Choosing moments to bound the energy of a cube in the extended Hubbard model

The eight sites have one orbital each, and the 12 bonds are 1–2–3–4, 5–6–7–8, 1–4, 1–5, 2–6, 3–7, 4–8 and 5–8. The Hamiltonian is H = −t Σ hᵢⱼ + U Σ nᵢ↑nᵢ↓ + V Σ (nᵢ − 1)(nⱼ − 1), where hᵢⱼ = Σσ (c†ᵢσ cⱼσ + h.c.) hops along a bond. Here t = 1, U = 3 and V = 1.5 on the bonds, so energies are in units of t.

E₀ is the lowest energy of this finite lattice model with seven electrons. Which of nine families of constraints raise a lower bound on it most cheaply?

Bounds are rounded outwards (lower ones down, upper ones up). Unless stated otherwise, gaps and percentages come from the printed numbers.

The one-electron levels are ±3 and ±1 (three times), so seven free electrons leave an open shell, with five in the three orbitals at −1, at a total of −11.00. With the interaction, the best determinant found gives E₀ ≤ −9.433, and a Lanczos vector of spin 1/2 over 3920 determinants gives E₀ ≤ −9.896. Their difference, 0.463, serves as the correlation energy.

A ground state chosen with total Sᶻ = ½ makes the matrix ⟨A†B⟩ positive semidefinite for A, B in any list of operators, and has ⟨A†(Σnᵢ − 7)⟩ = ⟨A†(Sᶻ − ½)⟩ = 0, so the least ⟨H⟩ under these conditions is a lower bound. The first list has 1, cᵢσ, nᵢ, nᵢ↑nᵢ↓, cᵢ↑cᵢ↓, the spins Sᵢ and their adjoints. Averaging over the 48 permutations of the sites that preserve H leaves 33 unknown moments, and the bound is −17.188. No state has the optimal moments found. They make site 1 empty, single and double with probabilities p₀ = 0.500, p₁ = 0.125 and p₂ = 0.375, for which Cauchy–Schwarz limits √(⟨h₁₂⟩² + ⟨h₁₄⟩² + ⟨h₁₅⟩²) to √(8p₁)(√p₀ + √p₂) = 1.32, yet they have √(0.917² + 0.917² + 0.917²) = 1.59.

At site 1 the equations of motion are
  [c₁↑, H] = −c₂↑ − c₄↑ − c₅↑ + 3n₁↓c₁↑ + φc₁↑,
  [n₁↓c₁↑, H] = 3n₁↓c₁↑ + φn₁↓c₁↑ − (n₁↓c₂↑ − S⁻₁c₂↓ + c†₂↓c₁↑c₁↓) − (n₁↓c₄↑ − S⁻₁c₄↓ + c†₄↓c₁↑c₁↓) − (n₁↓c₅↑ − S⁻₁c₅↓ + c†₅↓c₁↑c₁↓),
where φ = 1.5(n₂ − 1) + 1.5(n₄ − 1) + 1.5(n₅ − 1) is the potential of the other sites.
They suggest some of these nine candidates, each taken together with adjoints, spin-rotated images and i ↔ j:
- Hubbard operators: nᵢ↓cᵢ↑ on the 8 sites
- bond hops: c†ᵢσ cⱼσ′ on the 12 bonds
- bond pairs: cᵢσ cⱼσ′ on the 12 bonds
- spin-dressed electrons: Sᶻᵢcⱼ↑ + S⁻ᵢcⱼ↓ on the 12 bonds
- charge-dressed electrons: nᵢcⱼ↑ on the 12 bonds
- spin twists: Sᵢ×Sⱼ on the 12 bonds
- assisted hops: Σσ (nᵢ,−σ − ½)c†ᵢσ cⱼσ on the 12 bonds
- distant spin dressings: Sᶻᵢcₖ↑ + S⁻ᵢcₖ↓ on the 12 pairs i, k two bonds apart
- two-site density matrices: ρ ⪰ 0 on the 12 bonds

Each round tries every candidate left. The table gives the share of the remaining gap that it closes, and in brackets the moments that it adds. Of those that close at least 2% and a third of the round's largest share, the best per added moment is kept. A row ends when its family is kept. We stop after six rounds. Figures for sets whose bounds aren't printed use unrounded values.

candidate | round 1 | round 2 | round 3 | round 4 | round 5 | round 6
Hubbard operators | 21% (12) | 28% (8)
bond hops | 47% (46) | 33% (44) | 11% (44) | 12% (40) | 9% (35)
bond pairs | 22% (24) | 3% (22) | 0% (22) | 0% (20) | 0% (18) | 0% (13)
spin-dressed electrons | 5% (33) | 2% (29) | 2% (37) | 17% (54)
charge-dressed electrons | 60% (32) | 51% (28) | 53% (36)
spin twists | 0% (11) | 1% (11) | 0% (11) | 0% (11) | <0.1% (10) | 0.2% (21)
assisted hops | 8% (38) | 7% (34) | 0% (33) | <0.1% (31) | <0.1% (28) | 7% (45)
distant spin dressings | 0% (32) | 2% (32) | 0.5% (35) | 2% (57) | 4% (74) | 2% (69)
two-site density matrices | 28% (4)

round | added | moments | largest block | seconds for the kept set | E₀ ≥ | gap/correlation energy
1 | two-site density matrices | 37 | 6 | 0.05 | −15.121 | 1129%
2 | Hubbard operators | 45 | 6 | 0.06 | −13.675 | 816%
3 | charge-dressed electrons | 81 | 8 | 0.09 | −11.669 | 383%
4 | spin-dressed electrons | 135 | 12 | 0.2 | −11.375 | 319%
5 | bond hops | 170 | 14 | 0.3 | −11.246 | 292%
6 | assisted hops | 215 | 22 | 0.3 | −11.158 | 273%

The spin-dressed electrons work together with the charge-dressed electrons: they raise the bound by 0.082 in round 3, but by 0.294 in round 4. Once the Hubbard operators are in, the gain from bond hops falls from 1.721 to 0.424. Leaving one family out of the final set multiplies its gap by 1.01 (two-site density matrices), 1.17 (Hubbard operators), 2.1 (charge-dressed electrons), 1.14 (spin-dressed electrons), 1.17 (bond hops) and 1.07 (assisted hops).

Here are some uncertified moments of the optima found, beside the symmetry-averaged trial state's. Spin correlations are left out where the energy needn't fix them yet.

moment | round 1 | round 2 | round 6 | trial state
⟨n₁↑n₁↓⟩ | 0.343 | 0.252 | 0.242 | 0.228
⟨h₁₂⟩ | 0.917 | 0.887 | 0.776 | 0.777
⟨S₁·S₂⟩ | – | – | −0.070 | −0.069

With the multipliers checked in interval arithmetic, the families kept give −11.158 ≤ E₀ ≤ −9.896. For other values of V, here is the bracket with the first list and Hubbard operators, and the share of it that one more family closes.

V | 0 | 0.375 | 0.75 | 3
E₀ ≤ | −7.466 | −7.779 | −8.189 | −20.212
E₀ ≥ | −8.518 | −9.629 | −10.927 | −28.649
bond hops | 0% | 22% | 32% | 36%
bond pairs | 0% | 0% | 0% | 26%
spin-dressed electrons | 40% | 15% | 2% | 1%
charge-dressed electrons | 8% | 50% | 63% | 78%
spin twists | 0% | 0% | 0% | 0%
assisted hops | 0% | 6% | 4% | 12%
distant spin dressings | 22% | 9% | 2% | 1%
two-site density matrices | 0% | 23% | 31% | 51%